He⁺ in a hard sphere with a cubic field and a magnetic field

In atomic units and without spin, H = ½(p + A)² − 2/r − 0.05(x⁴ + y⁴ + z⁴ − 3x²y² − 3y²z² − 3z²x²), with A = 0.45(−y, x, 0), in the continuum ball r < 3, with ψ = 0 at its wall. Enclose E, the lowest level with L_z ≡ 3 mod 4 and even parity in z. Levels are counted within that sector.

Bounds are rounded outwards (lower ones and floors down, upper ones up). Gaps come from the printed numbers.

Split off U = −0.05(x⁴ + y⁴ + z⁴ − 3x²y² − 3y²z² − 3z²x²) + 0.10125(x² + y²), which is at least −4.05 in the ball. The rest, including 0.45L_z, separates, and local energies bound its first levels:
level | orbital (m) | at least | with U = −4.05
1 | 2p (−1) | −0.673 | −4.723
2 | 4f (−1) | 1.236 | −2.814
3 | 3p (−1) | 1.236 | −2.814
4 | 6h (−5) | 1.681 | −2.369
5 | 4f (3) | 3.036 | −1.014
6 | 6h (−1) | 3.481 | −0.569
7 | 5f (−1) | 4.323 | 0.273
8 | 4p (−1) | 4.323 | 0.273
9 | 8k (−5) | 4.417 | 0.367
10 | 6h (3) | 5.281 | 1.231
11 | 10m (−9) | 5.858 | 1.808

Try f = r(3 − r)Y(1, −1), where Y(ℓ, m) are normalized spherical harmonics with Condon–Shortley signs.
  (x⁴ + y⁴ + z⁴ − 3x²y² − 3y²z² − 3z²x²)Y(1, −1) = r⁴[−(√210/63)Y(3, 3) − (√14/21)Y(3, −1) + (√2310/1386)Y(5, 3) + (√55/33)Y(5, −1) + (5√462/462)Y(5, −5)], and ⟨r⁴⟩ = 189/11.
  (x² + y²)Y(1, −1) = r²[(4/5)Y(1, −1) − (2√14/35)Y(3, −1)], and ⟨r²⟩ = 15/4.
With ⟨½p²⟩ = 7/6 and ⟨1/r⟩ = 7/12, E ≤ 7/6 − 7/6 − 0.45 + 0.30375 ≤ −0.146, and the variance is 1.128. Temple's bound E ≥ ⟨H⟩ − variance/(ρ − ⟨H⟩) needs a floor ρ under level 2 but above ⟨H⟩, and −2.814 is too low.

To raise it, replace U by sU − 4.05(1 − s), so that every level rises with s. A floor ρ for one level then stays valid at larger s. There, each negative root of (H − ρ)v = μ(H − ρ)²v in a basis gives a floor ρ + 1/μ for one of the levels below (Lehmann). With 168 polynomials, and each s chosen beforehand from their Ritz values:
s | floor used | new floors, from level 1 | seconds, given the matrices
0.1 | 1.808 for level 11 | −4.297, −2.398, −2.379, −1.937, −0.581, −0.153, 0.688, 0.708, 0.839, 1.688 | 0.01
0.25 | 1.688 for level 10 | −3.659, −1.779, −1.729, −1.286, 0.068, 0.467, 1.307, 1.360, 1.546 | 0.008
0.4 | 1.307 for level 7 | −3.023, −1.169, −1.083, −0.633, 0.715, 1.082 | 0.008
0.45 | 1.082 for level 6 | −2.811, −0.967, −0.868, −0.415, 0.931 | 0.008
0.75 | 0.931 for level 5 | −1.543, 0.229, 0.410, 0.892 | 0.008
0.85 | 0.892 for level 4 | −1.122, 0.623, 0.832 | 0.008
With ρ = 0.623 as the floor for level 2, the single function f gives about −0.1463 − 1.128/0.7693, so E ≥ −1.7. Three orthogonal functions, each normalized, do better:
function | row of H | row of H² | coefficient
r(3 − r)Y(1, −1) | −0.146, 0.830, 0.248 | 1.150, 3.054, 1.233 | 20
r(3 − r)(r − 15/8)Y(1, −1) | 0.830, 1.972, 0.247 | 3.054, 13.057, 2.327 | −5
r³(3 − r)Y(3, 3) | 0.248, 0.247, 3.823 | 1.233, 2.327, 20.349 | −1
That mixture has ⟨H⟩ ≈ −178.727/426 ≈ −0.4195, ⟨H²⟩ ≈ 169.924/426 ≈ 0.3989 and variance 0.2229, so −0.64 ≤ E ≤ −0.41.

Lehmann's lower bound is Temple's for the best mixture. Here it and Ritz's upper bound use polynomials in r, x, y and z that vanish at the wall, and Δ ≈ 1.70 is the distance to level 2.
degree | functions | Lehmann from 0.623 | Ritz | gap/Δ | seconds, given the matrices
2 | 1 | −1.7 | −0.1 | 0.94 | 0.003
3 | 2 | −0.65 | −0.43 | 0.13 | 0.003
4 | 5 | −0.525 | −0.473 | 0.031 | 0.003
5 | 8 | −0.515 | −0.474 | 0.024 | 0.003
6 | 14 | −0.509 | −0.485 | 0.014 | 0.003
8 | 30 | −0.4921 | −0.4903 | 0.0011 | 0.003
10 | 55 | −0.49131 | −0.49053 | 4.6e-4 | 0.004
12 | 91 | −0.490619 | −0.490598 | 1.2e-5 | 0.007
15 | 168 | −0.49060088 | −0.49060004 | 4.9e-7 | 0.02
The first floor, −2.814, is below E itself.

The best function has ⟨x⁴ + y⁴ + z⁴ − 3x²y² − 3y²z² − 3z²x²⟩ ≈ 1.12 (f has 0) and ⟨x² + y²⟩ ≈ 2.05 (f has 3.00), and its largest weights are 0.9914 on Y(1, −1), 0.0046 on Y(5, −5), 0.0016 on Y(3, 3), 0.0014 on Y(5, −1) and 9.2e-4 on Y(3, −1) (uncertified).

Scaling the applied fields:
factor | steps in s | level 2's floor before | after | lower | upper
0.1 | 1 | 1.236 | 1.624 | −0.26542 | −0.26541
0.3 | 2 | 0.336 | 1.515 | −0.34078 | −0.34077
0.7 | 5 | −1.464 | 1.340 | −0.44736 | −0.44735
1 | 6 | −2.814 | 0.623 | −0.49061 | −0.49060
At factor 1.3 no bound was found.